Relaxation rate of a kinetically constrained three-state chain

In equilibrium the sites of an infinite chain independently hold 0, 1 or 2, with probabilities 1/2, 1/4 and 1/4. Site i is redrawn at rate 1 in the surroundings 0·1, 0·2, 2·1, 2·2 and at rate 2 in the surroundings 1·0, 1·1, 1·2 (the dot is site i), and is frozen otherwise. Bound the generator's gap Δ.

All bounds are rounded outwards (lower ones down, upper ones up). The percentage width comes from the printed bounds.

Minus the generator is H = Σhᵢ, where hᵢ = g(1 − average over site i), and the rate g depends on the context, which is written with a dot for that site. A site with 1 on its right is always mobile, so that string can spread to free any site, and only constants are invariant.

On 2 free sites (in parentheses) between fixed ones, the slowest blocks of H are
0(01,02,10,11,12,21,22)0 (and 1 more with this spectrum): [[2,0,0,−1,0,−1,0], [0,2,0,0,−1,0,−1], [0,0,4,−2,−2,0,0], [−2,0,−4,9,−2,−1,0], [0,−2,−4,−2,9,0,−1], [−2,0,0,−1,0,3,0], [0,−2,0,0,−1,0,3]]/4, characteristic polynomial x(2x − 1)(x − 1)²(2x − 5)(2x² − 6x + 1), eigenvalues 0, (3 − √7)/2, 1/2, 1 (×2), 5/2, …
1(00,01,02,10,11,12,20,21,22)0: [[2,0,0,−1,0,0,−1,0,0], [0,2,0,0,−1,0,0,−1,0], [0,0,2,0,0,−1,0,0,−1], [−2,0,0,5,−1,−1,−1,0,0], [0,−2,0,−2,6,−1,0,−1,0], [0,0,−2,−2,−1,6,0,0,−1], [−2,0,0,−1,0,0,3,0,0], [0,−2,0,0,−1,0,0,3,0], [0,0,−2,0,0,−1,0,0,3]]/2, characteristic polynomial x(x − 2)⁴(x² − 4x + 1)², eigenvalues 0, 2 − √3 (×2), 2 (×4), 2 + √3 (×2)

Upper bounds. A test function Σₓe^(ikx)uₓ gives Δ ≤ f/S, its Dirichlet form over its variance, per site. Below, [w] is 1 where the string w occurs and 0 elsewhere. For u = [000] at k = 0, f sums probability × rate × |change|² over one direction of each move that contributes: 00(1→0)1 1/64 × 1/2 × 1; 00(1→0)2 1/64 × 1/2 × 1; 00(2→0)1 1/64 × 1/2 × 1; 00(2→0)2 1/64 × 1/2 × 1; 1(1→0)00 1/64 × 1 × 1; 1(2→0)00 1/64 × 1 × 1. S is the Fourier sum of the covariances at all distances. The best few distinct bounds from each length of string, with k the best multiple of π/2 or π/3 for each u:
u | mean | covariance at distance 0, 1, … | k | S | f | Δ ≤
[0] | 1/2 | 1/4 | 0 | 1/4 | 7/32 | 7/8
[00] | 1/4 | 3/16, 1/16 | 0 | 5/16 | 1/8 | 2/5
[20] | 1/8 | 7/64, −1/64 | π | 9/64 | 5/64 | 5/9
[000] | 1/8 | 7/64, 3/64, 1/64 | 0 | 15/64 | 1/16 | 4/15
[200] | 1/16 | 15/256, −1/256, −1/256 | π/2 | 17/256 | 5/128 | 10/17
Optimizing u on 1, 2, 3, 4, 5 sites (2, 6, 18, 54, 162 parameters, 0.1 s) gives Δ ≤ 7/8, 0.321, 0.189, 0.140, 0.113 at k = 0.

Lower bounds. Let εₘ be the least nonzero level of m consecutive terms with the worst fixed boundary. Terms more than 1 apart commute, so their products are ≥ 0, and ‖h‖ ≤ 2. Squaring the block and adding its translates, as Knabe did, then gives Δ ≥ (mεₘ − 2)/(m − 1), which no length below makes positive. More flexibly, a semidefinite program makes Σᵢⱼhᵢhⱼ/(m − |i − j|) − γΣhᵢ/m + Y⊗1 − 1⊗Y ≥ 0 on the block, where Y acts on the excited states of m − 1 terms, within each class of strings that they connect. Over all translates Y cancels and only distant products are missing, so H² ≥ γH and Δ ≥ γ.
m | largest matrix | εₘ ≥ | that boundary | unknowns in Y | γ | seconds
2 | 9 | 0.1771 | 0…0 | 21 | fails (≈ −0.58) | 0.02
3 | 27 | 0.0971 | 1…0 | 294 | fails (≈ −0.017) | 0.09
4 | 81 | 0.0592 | 1…0 | 3057 | 0.0120 | 7
5 | 243 | 0.0426 | 1…0 | – | not run | 0.2

What mattered at m = 4. Each version of that inequality is limited by a worst block state (uncertified), whose products at distance 0, 1, … add up to about the best γ, in units of its energy. With Y = 0 it has 19, 45, 28, 8% of its energy on successive terms, whereas Y forces equal shares.
version | % of its energy in the leading contexts | products by distance | γ
Y = 0 | 1·0: 77, 1·1: 13, 1·2: 4, 0·1: 3, the rest: 3 | 1.945, −2.711, 0.328, 0.006 | none
no products beyond distance 1 | 1·0: 70, 1·1: 12, 0·1: 10, 2·1: 6, the rest: 2 | 1.821, −2.170 | none
full | 1·0: 71, 0·1: 11, 1·1: 9, 2·1: 5, the rest: 4 | 1.8062, −2.0496, 0.2484, 0.0071 | 0.0120

So 0.0120 ≤ Δ ≤ 0.113, a width of 89% of the upper bound.